A static Holstein distortion of the extended Hubbard model on the chain at n = 1

Spin-½ electrons move on an infinite one-dimensional lattice with sites A and B in each cell. Each cell's bonds, with the far end's cell offset in brackets, are A–B, B–A(1). Each site has two bonds.

  H = Σ_bonds [−t T_ij + V q_i q_j] + Σ_sites (U/2) q_i²,

with T_ij = Σ_σ (c†_iσ c_jσ + h.c.) and q_i = n_i − 1. Here t = 1, V = 1 and U = 4. There is n = 1 electron per site, and e is the ground-state energy per site. A static distortion adds u n_i to H on A, and subtracts it on B, at an elastic cost Ku² per site, with |u| ≤ 4. For which K does the minimum of Φ = e(u) + Ku² provably lie at u ≠ 0, and where?

Bounds on e, Φ and |u| are rounded outwards (lower ones down, upper ones up), and the limits on K down. Gaps come from the printed numbers.

Lower bounds come from Anderson's argument. In a symmetry-averaged state equivalent terms have equal means, so one cell of H − μ Σ q_i has the same mean as any cluster operator h with the same total coefficient for each type of term. That mean is at least the lowest level of h over all particle numbers. All sites are equivalent. At u ≠ 0 only the symmetries that keep the distortion count, so some types split. The coefficients are optimized on the sites A0 B0 A1 B1, and then on A0 B0 A1 B1 A2 B2 A3, there with T_ij and S_i·S_j allowed on further pairs (S_i the spin at i), in 1 s a point. Sites are named by position, so B1 is site B of cell 1. Upper bounds are from matrix-product states of bond dimension up to 56. The gap between the two is given relative to the energy 0.6745 that the undistorted trial state gains over uncorrelated sites, filled at random so as to minimize just the on-site terms. At u = 0 these have energy 0.

At u = 0, with sites numbered from 1 as listed, the coefficients on four sites round to
  h = −(T_12 + T_34)/2 − T_23 + 0.38(q_1² + q_4²)/2 + 3.62(q_2² + q_3²)/2 + (q_1 q_2 + q_3 q_4)/2 + q_2 q_3.
With 0, 1, 2, … electrons the lowest levels are about 6.00, 1.62, −0.94, −1.35, −1.626, −1.35, −0.94, 1.62, 6.00. The proved minimum gives e ≥ −1.6260/2 = −0.8130.

At u = 2, the coefficients on four sites, at μ = 0.19, round to
  h = −0.51 T_12 − 0.99 T_23 − 0.5 T_34 + 0.19 q_1² + 1.81 q_3² + 1.68 q_2² + 0.32 q_4² + 0.33 q_1 q_2 + 1.07 q_2 q_3 + 0.6 q_3 q_4 − 0.21 q_1 + 2.02 q_3 − 2.22 q_2 + 0.03 q_4.
The levels are about 6.38, 0.79, −1.97, −2.82, −3.125, −3.093, −2.73, −0.13, 5.62. The proved minimum gives e ≥ −3.1247/2 ≥ −1.5624. A separate certificate, not shown, has less rounded coefficients, and its own minimum over all particle numbers gives −1.5623.

The table's other lower bounds, including all those on 7 sites, come from separate certificates that are not shown. Unless stated otherwise, what follows uses the better lower bound in each row.
u | lower bound, 4 sites | lower bound, 7 sites | upper bound | gap
0 | −0.8130 | −0.7009 | −0.6745 | 3.9%
0.25 | −0.8236 | −0.7110 | – | –
0.5 | −0.8560 | −0.7424 | −0.7099 | 4.8%
1 | −0.9932 | −0.8914 | −0.8749 | 2.4%
1.5 | −1.2337 | −1.1671 | −1.1631 | 0.59%
2 | −1.5623 | −1.5245 | −1.5234 | 0.16%
2.5 | −1.9494 | −1.9279 | −1.9274 | 0.074%
3 | −2.3720 | −2.3592 | −2.3589 | 0.044%
4 | −3.2747 | −3.2693 | – | –

The lattice distorts if some trial state has Φ below the lower bound at u = 0:
  u = 0.5: (−0.7009 + 0.7099)/0.5² proves it for K < 0.036
  u = 1: (−0.7009 + 0.8749)/1² proves it for K < 0.174
  u = 1.5: (−0.7009 + 1.1631)/1.5² proves it for K < 0.205
  u = 2: (−0.7009 + 1.5234)/2² proves it for K < 0.205
  u = 2.5: (−0.7009 + 1.9274)/2.5² proves it for K < 0.196
  u = 3: (−0.7009 + 2.3589)/3² proves it for K < 0.184
So u ≠ 0 for every K < 0.205. The bound from four sites would reach K < 0.178. If the trial energy at u = 0 were exact, the limit would be 0.217.

A symmetry reverses u, and e is concave in u since H is linear in it. So between grid points e lies above the chords of the lower bounds. At K = 0.16 the best trial state has Φ ≤ −1.9274 + 0.16 × 2.5² ≤ −0.9274.
range of u | slope of the chord | Φ is at least | verdict
0 to 0.25 | −0.0404 | −0.7035 | excluded
0.25 to 0.5 | −0.1256 | −0.7043 | excluded
0.5 to 1 | −0.298 | −0.7322 | excluded
1 to 1.5 | −0.5514 | −0.8071 | excluded
1.5 to 2 | −0.7148 | −0.8845 | excluded
2 to 2.5 | −0.8068 | −0.9279 | possible
2.5 to 3 | −0.8626 | −0.9341 | possible
3 to 4 | −0.9101 | −0.9192 | excluded
Solving for the crossings, and rounding outwards, leaves 2.46 ≤ |u| ≤ 2.9.

At K = 0.11, u = 3 gives Φ ≤ −1.3689, which leaves 2.99 ≤ |u| ≤ 4. At K = 0.3, u = 0 gives Φ ≤ −0.6745, which leaves |u| ≤ 0.46. At K = 1, u = 0 gives Φ ≤ −0.6745, which leaves |u| ≤ 0.19.